Cutting a 12-site piece of the triangular lattice into fragments: lower bounds in the Hubbard model

The sites, with one orbital each, lie on a triangular grid:

 1   2       3   4
   5   6   7   8   9
        10
      11  12

The 18 nearest-neighbour bonds are 1–2, 3–4, 5–6–7–8–9, 10–11–12, 1–5, 2–5, 2–6, 3–7, 3–8, 4–8, 4–9, 6–10, 7–10 and 10–12. The Hamiltonian is H = −t Σ hᵢⱼ + U Σ nᵢ↑nᵢ↓, where hᵢⱼ = Σσ (c†ᵢσ cⱼσ + h.c.) hops along a bond. Here t = 1 and U = 3, so energies are in units of t.

We bound E₀, the lowest energy of this finite lattice model with six electrons, using interacting pieces of at most five sites.

Bounds are rounded outwards (lower ones down, upper ones up, after a tiny safety margin that can shift even round values), unless marked “about”. Gaps and percentages come from the printed numbers.

From above, the best determinant found gives −13.634 and a Lanczos vector of spin 0 over 48,400 determinants gives E₀ ≤ −14.200, with a hopping energy of −15.5. For a lower bound, put xᵢ = nᵢ − 1 and qᵢ = xᵢ²/2. Since Σxᵢ = −6, the on-site terms equal 3Σqᵢ − 9, and any multiple μ(Σxᵢ + 6) can be subtracted. If H is cut into pieces, E₀ is at least the sum of their lowest eigenvalues, each taken over all electron numbers N and spins S (Anderson's bound).

Start with the bonds. Each term is shared equally among those of the 18 pieces that contain it. Here μ = −4.2, which leaves a constant of 16.2. Like pieces share a row.

piece | how many | N, S | energy ≥
−h₁₂ + 1.5q₁ + q₂ + 2.1x₁ + 1.4x₂ | 3 | 0, 0 | −2.251
−h₂₅ + q₂ + q₅ + 1.4(x₂ + x₅) | 2 | 1, 1/2 | −1.901
−h₂₆ + q₂ + 0.75q₆ + 1.4x₂ + 1.05x₆ | 5 | 1, 1/2 | −1.794
−h₆₇ + 0.75(q₆ + q₇) + 1.05(x₆ + x₇) | 4 | 1, 1/2 | −1.676
−h₈₉ + 0.75q₈ + 1.5q₉ + 1.05x₈ + 2.1x₉ | 3 | 1, 1/2 | −2.068
−h₁₁,₁₂ + 1.5(q₁₁ + q₁₂) + 2.1(x₁₁ + x₁₂) | 1 | 0, 0 | −2.701

So E₀ ≥ 16.2 − 3×2.251 − 2×1.901 − 5×1.794 − 4×1.676 − 3×2.068 − 2.701 = −18.934. The pieces' ground states disagree: ⟨q₂⟩ is 0.250 in {2, 5} but 0.500 in {1, 2} (the symmetry-averaged trial state has 0.259). Moving a little of a term to the piece where it contributes the higher energy raises the sum.

The next table tunes the shares, then adds a free-electron piece that spans the whole graph (its minimum is −Σ|one-electron levels|), and then lets overlapping pieces trade terms Sᵢ·Sⱼ, xᵢxⱼ and longer hops that cancel in the sum. Each entry has its own tuned μ. A piece that lies inside a larger one is dropped.

pieces | how many | sites in each | equal | tuned | free piece | trades | gap/hopping energy | seconds
bonds | 18 | 2 | −18.640 | −18.052 | −15.801 | −15.801 | 10% | 2.5
stars (a site and its neighbours) | 5 | 4–5 | −15.834 | −14.869 | −14.621 | −14.402 | 1.3% | 2.9
connected triples | 26 | 3 | −18.901 | −17.255 | −15.054 | −14.734 | 3.4% | 4.5
triangles | 7 | 3 | −17.568 | −17.312 | −15.054 | −15.052 | 5.5% | 0.8
connected sets of four | 40 | 4 | −18.438 | −16.293 | −14.977 | −14.488 | 1.9% | 16
fused triangles (joined in pairs where they share a bond) | 5 | 3–4 | −17.198 | −16.929 | −14.992 | −14.865 | 4.3% | 0.8

For the stars, the three steps remove 59%, 15% and 13% of the equal shares' gap. The connected triples end above the fused triangles, although the latter have up to four sites. Without the free piece, the tuned bonds, connected triples, triangles, connected sets of four and fused triangles do worse than simply dropping U, which gives about −15.98.

Here is a whole certificate on the stars, with the shares from the column “free piece” rounded. Here μ = −2.38, which leaves a constant of 5.28. One piece is left with no terms. A piece's slack is its mean in the trial state less its bound.

piece | copies | N, S | energy ≥ | slack
−0.59(h₁₂ + h₁₅) − 1.16h₂₅ − 0.22(h₂₆ + h₅₆) + 3q₁ + 2.82(q₂ + q₅) + 0.93q₆ + 1.84x₁ + 2.06(x₂ + x₅) + 0.21x₆ | 1 | 2, 0 | −3.112 | 0.067
−0.05h₂₅ − 0.1(h₂₆ + h₅₆) − 0.08h₆₇ − 0.07h₆,₁₀ + 0.18(q₂ + q₅) + q₆ + 0.16q₇ + 0.01q₁₀ + 0.11(x₂ + x₅) + 0.53x₆ + 0.06x₇ | 1 | 4, 1 | −0.332 | 0.055
−0.61h₃₄ − 0.48h₃₇ − 1.04h₃₈ − 0.9(h₄₈ + h₄₉) − 0.49h₇₈ − 0.69h₈₉ + 3(q₃ + q₄ + q₈ + q₉) + 1.69q₇ + 2.04x₃ + 2.12x₄ + 0.69x₇ + 2.16x₈ + 2.1x₉ | 1 | 3, 1/2 | −5.194 | 0.055
−0.05h₆₇ − 0.52h₆,₁₀ − 0.56h₇,₁₀ − 0.83(h₁₀,₁₁ + h₁₀,₁₂) − 1.08h₁₁,₁₂ + 1.07q₆ + 1.15q₇ + 2.99q₁₀ + 3(q₁₁ + q₁₂) + 0.42x₆ + 0.44x₇ + 1.87x₁₀ + 2.3(x₁₁ + x₁₂) | 1 | 3, 1/2 | −3.991 | 0.080
−0.41(h₁₂ + h₁₅ + h₆,₁₀) + 0.21h₂₅ − 0.68(h₂₆ + h₅₆) − 0.39h₃₄ − 0.52h₃₇ + 0.04h₃₈ − 0.1(h₄₈ + h₄₉) − 0.87h₆₇ − 0.51h₇₈ − 0.44h₇,₁₀ − 0.31h₈₉ − 0.17(h₁₀,₁₁ + h₁₀,₁₂) + 0.08h₁₁,₁₂ + 0.54x₁ + 0.21(x₂ + x₅) + 0.34x₃ + 0.26x₄ + 1.22x₆ + 1.19x₇ + 0.22x₈ + 0.28x₉ + 0.51x₁₀ + 0.08(x₁₁ + x₁₂) | 1 | free | −7.286 | 0.177

So E₀ ≥ 5.28 − 3.112 − 0.332 − 5.194 − 3.991 − 7.286 = −14.635. The slacks add up to 0.434, which is this certificate's gap up to rounding, and 41% of that lies in the free piece. The best entry in the table of all the cuts gives −14.402 ≤ E₀ ≤ −14.200.